Sums of squares for the plaquette Ising ladder in a transverse field

Each cell n ∈ ℤ has two spins ½, with Pauli matrices (Xₙ, Yₙ, Zₙ) and (X′ₙ, Y′ₙ, Z′ₙ), and

H = Σₙ [−XₙX′ₙXₙ₊₁X′ₙ₊₁ − XₙXₙ₊₁ − X′ₙX′ₙ₊₁ − 1.5 (Zₙ + Z′ₙ)].

Bound the ground-state energy per cell, e, by writing H as a constant plus squares.

Bounds are rounded outwards (lower ones down, upper ones up), but values after ≈ are rounded to the nearest. Gaps come from the printed numbers, unless stated otherwise.

Term by term, e ≥ −6. Anticommuting terms do better: (−X₁X′₁X₂X′₂ − 1.5Z₁)² = 3.25 and (−X′₁X′₂ − 1.5Z′₁)² = 3.25, which leaves −X₁X₂, so e ≥ −√3.25 − √3.25 − 1 ≥ −4.606.

A square A†A has a nonnegative mean, and a Pauli string's lies in [−1, 1]. Write ≃ for equality once summed over translates.
A = 9 − 6Z′₁ − 5X′₁X′₂ − 2X₁X′₁X₂X′₂ has A†A = 146 − 108Z′₁ + 20X₁X₂ − 90X′₁X′₂ − 36X₁X′₁X₂X′₂.
B = 9 − 6Z₁ − 5X₁X₂ − 2X₁X′₁X₂X′₂ has B†B = 146 − 108Z₁ − 90X₁X₂ + 20X′₁X′₂ − 36X₁X′₁X₂X′₂.
The summand of H is then ≃ (1/72) A†A + (1/72) B†B − 73/18 − (1/36) X₁X₂ − (1/36) X′₁X′₂, so e ≥ −73/18 − 1/36 − 1/36 = −37/9 ≈ −4.1111.

A better choice:
C = 9Z′₂ − iX₁Y₂ − iY₁X₂ − 8X′₁X′₂ − 12iX′₁Y′₂ has C†C = 291 − 192Z′₂ + 2Z₁Z₂ − 216X′₁X′₂ + 24X₁X′₁Y₂Y′₂ + 24Y₁X′₁X₂Y′₂ ≃ 291 − 192Z′₁ + 2Z₁Z₂ − 216X′₁X′₂ + 24X₁X′₁Y₂Y′₂ + 24Y₁X′₁X₂Y′₂.
D = 6 − 3Z₂ + iY₁X₂ − 2Z₁Z₂ − 4X₂X₃ has D†D = 66 + 12Z₁ − 36Z₂ + 6Y₁Y₂ − 24Z₁Z₂ − 48X₂X₃ ≃ 66 − 24Z₁ − 48X₁X₂ + 6Y₁Y₂ − 24Z₁Z₂.
E = 2 + 7X₁X₂ + 2iX₁Y₂ + 2iY₁X₂ − 10X′₁X′₂ − 6iX′₁Y′₂ has E†E = 197 − 28Z₁ − 28Z₂ − 120Z′₂ + 28X₁X₂ + 8Z₁Z₂ − 40X′₁X′₂ − 140X₁X′₁X₂X′₂ − 24X₁X′₁Y₂Y′₂ − 24Y₁X′₁X₂Y′₂ ≃ 197 − 56Z₁ − 120Z′₁ + 28X₁X₂ + 8Z₁Z₂ − 40X′₁X′₂ − 140X₁X′₁X₂X′₂ − 24X₁X′₁Y₂Y′₂ − 24Y₁X′₁X₂Y′₂.
F = 5 + 4Z₁ + 4Z₂ − 10X₁X₂ − 7iX₁Y₂ − 6iY₁X₂ − 5Z₁Z₂ − 2iX′₁Y′₂ has F†F = 271 − 120Z₁ − 140Z₂ − 204X₁X₂ + 4Y₁Y₂ + 66Z₁Z₂ + 28X₁X′₁Y₂Y′₂ + 24Y₁X′₁X₂Y′₂ ≃ 271 − 260Z₁ − 204X₁X₂ + 4Y₁Y₂ + 66Z₁Z₂ + 28X₁X′₁Y₂Y′₂ + 24Y₁X′₁X₂Y′₂.
G = Z₁ − Z₂ + iX₁Y₂ − iY₁X₂ has G†G = 4 − 4X₁X₂ − 4Y₁Y₂ − 4Z₁Z₂.
The summand of H is then ≃ 0.00331 C†C + 0.0091 D†D + 0.00714 E†E + 0.00339 F†F + 0.017 G†G − 3.95708 − 0.00036 Z₁ − 0.00768 Z′₁ − 0.00356 X₁X₂ − 0.00016 Y₁Y₂ − 0.00108 Z₁Z₂ + 0.00056 X′₁X′₂ − 0.0004 X₁X′₁X₂X′₂ − 0.003 X₁X′₁Y₂Y′₂ + 0.01056 Y₁X′₁X₂Y′₂, so e ≥ −3.98444, after subtracting the sizes of the leftover strings.

Matrix-product states of bond dimension χ give e ≤ −3.615 (χ = 2) and −3.639 (χ = 4 to 32). From its unrounded means, the best has ⟨C†C⟩ = 29.7, ⟨D†D⟩ = 8.3, ⟨E†E⟩ = 17.8, ⟨F†F⟩ = 6.5 and ⟨G†G⟩ = 0.076. With their weights these contribute 0.098 + 0.076 + 0.127 + 0.022 + 0.001 = 0.324 to its excess of about 0.345 over −3.98444, and the leftover strings the rest. The best product state found has −3.5859, which puts the correlation energy at about 0.0531. Gaps to −3.639 below are fractions of that.

A semidefinite program finds the best squares built from all strings, of limited length, in a window of sites (ordered 1, 1′, 2, …), with leftover terms of H bounded by their size:

most factors | most sites spanned | window | strings | e ≥ | gap | time
1 | 1 | 4 | 13 | −4.606 | 18× | 0.02 s
1 | 1 | 12 | 37 | −4.378 | 14× | 0.03 s
2 | 2 | 4 | 40 | −4.075 | 821% | 0.03 s
2 | 2 | 10 | 112 | −3.813 | 328% | 0.1 s
2 | 3 | 6 | 100 | −3.822 | 345% | 0.08 s
3 | 3 | 4 | 112 | −4.075 | 821% | 0.06 s
3 | 3 | 6 | 208 | −3.819 | 339% | 0.2 s
2 | 3 | 10 | 184 | −3.731 | 173% | 0.3 s
3 | 3 | 8 | 304 | −3.738 | 186% | 2 s
3 | 4 | 6 | 397 | −3.819 | 339% | 0.9 s
4 | 4 | 6 | 640 | −3.819 | 339% | 3 s

So −3.731 ≤ e ≤ −3.639. The lower bound comes from the row (2, 3, 10), by a separate certificate that is not printed. The row (2, 3, 10) falls from −3.731 to −3.746 when the squares may not use XₙXₙ₊₁ anywhere, −3.746 without X′ₙX′ₙ₊₁, −3.742 without YₙXₙ₊₁, −3.742 without X′ₙY′ₙ₊₁, −3.737 without Zₙ, −3.737 without Z′ₙ and −3.736 without XₙX′ₙ. Dropping the identity alone widens its unrounded gap by under 2%. Other strings, which it uses no more than these, were not tested.

uncertified mean | best row's optimum | trial state
XₙX′ₙXₙ₊₁X′ₙ₊₁ | 0.577 | 0.607
XₙXₙ₊₁ | 0.673 | 0.742
X′ₙX′ₙ₊₁ | 0.673 | 0.742
Zₙ | 0.602 | 0.516
Z′ₙ | 0.602 | 0.516
YₙYₙ₊₁ | −0.252 | −0.132
ZₙZₙ₊₁ | 0.551 | 0.371
XₙX′ₙYₙ₊₁Y′ₙ₊₁ | −0.116 | −0.066
YₙX′ₙXₙ₊₁Y′ₙ₊₁ | −0.128 | −0.042